Temple's bound for H₆⁵⁺ as a piece of the simple cubic lattice

Nuclei 1–6, each of charge 1, are fixed at (0,0,0), (0,1,0), (0,1,1), (0,2,0), (1,1,1) and (2,1,1), in units of 2. An electron in ℝ³, at distances r₁, …, r₆ from them, has H = −½Δ − 1/r₁ − … − 1/r₆ in atomic units. We enclose its ground energy E from a trial function's mean ⟨H⟩ and variance σ².

Bounds are rounded outwards (lower ones down, upper ones up), and gaps come from the printed numbers. Each basis's ⟨H⟩ and Eckart's numerator are rounded up, and ρ and Eckart's denominator down.

The point group Cs makes the sites within {1,4} equivalent. The distances, which the sums use unrounded, are
site | to 1 | to 2 | to 3 | to 4 | to 5 | to 6 | others' charge/distance, summed | ⟨H⟩ in its 1s orbital
1 | 0 | 2 | 2.83 | 4 | 3.46 | 4.90 | 1.60 | −2.06
2 | 2 | 0 | 2 | 2 | 2.83 | 4.47 | 2.08 | −2.49
3 | 2.83 | 2 | 0 | 2.83 | 2 | 4 | 1.96 | −2.39
5 | 3.46 | 2.83 | 2 | 3.46 | 0 | 2 | 1.93 | −2.37
6 | 4.90 | 4.47 | 4 | 4.90 | 2 | 0 | 1.38 | −1.85

The ground state has no node, so the group leaves it unchanged, and all trial functions below are invariant too. If ρ is at most the next level of that symmetry, then ⟨(H−E)(H−ρ)⟩ ≥ 0, so E ≥ ⟨H⟩ − σ²/(ρ − ⟨H⟩) once ⟨H⟩ < ρ. Birman–Schwinger with N Sturmian shells on each of the 6 sites and a bounded tail certifies these floors under the first three such levels:
N | lowest | second | third | time
2 | −3.70 | −3.63 | −3.57 | 30 ms
4 | −2.82 | −2.48 | −2.27 | 40 ms
6 | −2.75 | −2.35 | −2.10 | 0.1 s
8 | −2.73 | −2.33 | −2.08 | 1.1 s
10 | −2.726 | −2.320 | −2.063 | 4.3 s
So take ρ = −2.32.

As a first trial function u, add up
−e^(−0.15rᵢ²) + 3e^(−1.2rᵢ²) for i = 1,4;
3e^(−0.15r₂²) + 10e^(−1.2r₂²);
e^(−0.15r₃²) + 8e^(−1.2r₃²);
2e^(−0.15r₅²) + 5e^(−1.2r₅²);
−e^(−0.15r₆²) + e^(−1.2r₆²).
With T = −½Δ and V = T − H, normalized u has ⟨T⟩ = 0.584, ⟨V⟩ = 3.183, ‖Tu‖² = 1.226, 2⟨Tu,Vu⟩ = 5.185 and ⟨V²⟩ = 11.389. So ⟨H⟩ is in [−2.600, −2.599] and σ² = ‖Hu‖² − ⟨H⟩² ≈ 1.226 − 5.185 + 11.389 − 6.756, from unrounded integrals, is at most 0.675, which gives E ≥ −2.600 − 0.675/0.279 ≥ −5.02.

Now give each site Gaussians with exponents 0.03×2.5ʲ, j = 0–31 for s, 1–10 for p, 1–6 for d and 2–4 for f, and keep their combinations of that symmetry; the interval integrals take 16 s. Temple uses the Ritz vector, and Lehmann's bound is Temple's maximized over the basis, which grows in j or in angular momentum, whichever gives the smaller σ². The split is the percentage of σ² within 0.1 of a site, from 0.1 to 1, and beyond 1 (uncertified).
basis | size | ⟨H⟩ | σ² ≤ | split | Temple | Lehmann | its gap/(−E)
s, j≤3 | 20 | −2.635 | 0.502 | 33/51/16 | −4.23 | −4.13 | 55%
s, j≤6 | 35 | −2.680 | 0.315 | 68/19/13 | −3.56 | −3.46 | 29%
s, j≤10 | 55 | −2.682 | 0.118 | 41/24/35 | −3.01 | −2.98 | 11%
sp, j≤10 | 165 | −2.719 | 0.0496 | 90/4/6 | −2.85 | −2.84 | 4.4%
sp, j≤15 | 190 | −2.7199 | 0.00906 | 52/17/31 | −2.743 | −2.742 | 0.81%
spd, j≤15 | 292 | −2.7209 | 0.00486 | 97/1/2 | −2.734 | −2.733 | 0.44%
spd, j≤20 | 317 | −2.72098 | 0.000618 | 77/8/15 | −2.7226 | −2.7225 | 0.056%
spd, j≤25 | 342 | −2.720983 | 0.000196 | 27/26/47 | −2.72148 | −2.72143 | 0.016%
spdf, j≤25 | 411 | −2.721001 | 7.35×10⁻⁵ | 71/17/12 | −2.72119 | −2.72117 | 0.0062%
spdf, j≤31 | 441 | −2.7210012 | 2.83×10⁻⁵ | 25/43/32 | −2.721072 | −2.721053 | 0.0019%
In the last row Temple's bound is 2.83×10⁻⁵/0.401 ≈ 7.1×10⁻⁵ under ⟨H⟩, and beats the Sturmian floor −2.726.

Raising the top exponent from 27940 to 2.7×10⁶ divides σ² by 7.9 and lifts Temple's bound by 0.011, while the unrounded ⟨H⟩ moves by 6×10⁻⁹. A missing cusp costs variance in proportion to (charge × ψ)² at the site. The best ψ has |ψ| = 0.14 at {1,4}, |ψ| = 0.44 at {2}, |ψ| = 0.37 at {3}, |ψ| = 0.26 at {5} and |ψ| = 0.037 at {6}, which, counting every site, predicts shares of 9%, 44%, 31%, 15% and <1%; within 0.1 of the sites, the row spd, j≤15 has 9%, 44%, 32%, 15% and <1%.

Leaving out some of the 441 functions moves the two unrounded bounds as follows:
left out | ⟨H⟩ rises by | Lehmann falls by
j>10 | 5.9×10⁻⁶ | 0.11
exponents up to 0.075 | 1.5×10⁻⁷ | 1.9×10⁻⁶
p | 0.0013 | 0.021
d | 0.00070 | 0.0065
f | 1.7×10⁻⁵ | 0.00026
those on {1,4} | 0.0043 | 0.0063
those on {2} | 0.016 | 0.014
those on {3} | 0.011 | 0.051
those on {5} | 0.0064 | 0.0035
those on {6} | 0.00014 | 0.00032

The second level's floor from N = 2, −3.63, is under E itself and can't serve as ρ. With ρ = −2.48 from N = 4, Temple's last gap would be 0.00012 in place of 7.1×10⁻⁵. Lehmann's method with two levels under ρ = −2.07 gives E ≥ −2.721033. Its floor for the second level of this symmetry, with the second Ritz value, puts that level in [−2.312725, −2.312626], which is [0.40827, 0.40841] above E. By Eckart's inequality, at most (⟨H⟩ − E)/(ρ − E) ≤ 3.2×10⁻⁵/0.401 ≤ 8.0×10⁻⁵ of the last Ritz vector's squared norm lies outside the true state. Altogether −2.721033 ≤ E ≤ −2.7210012.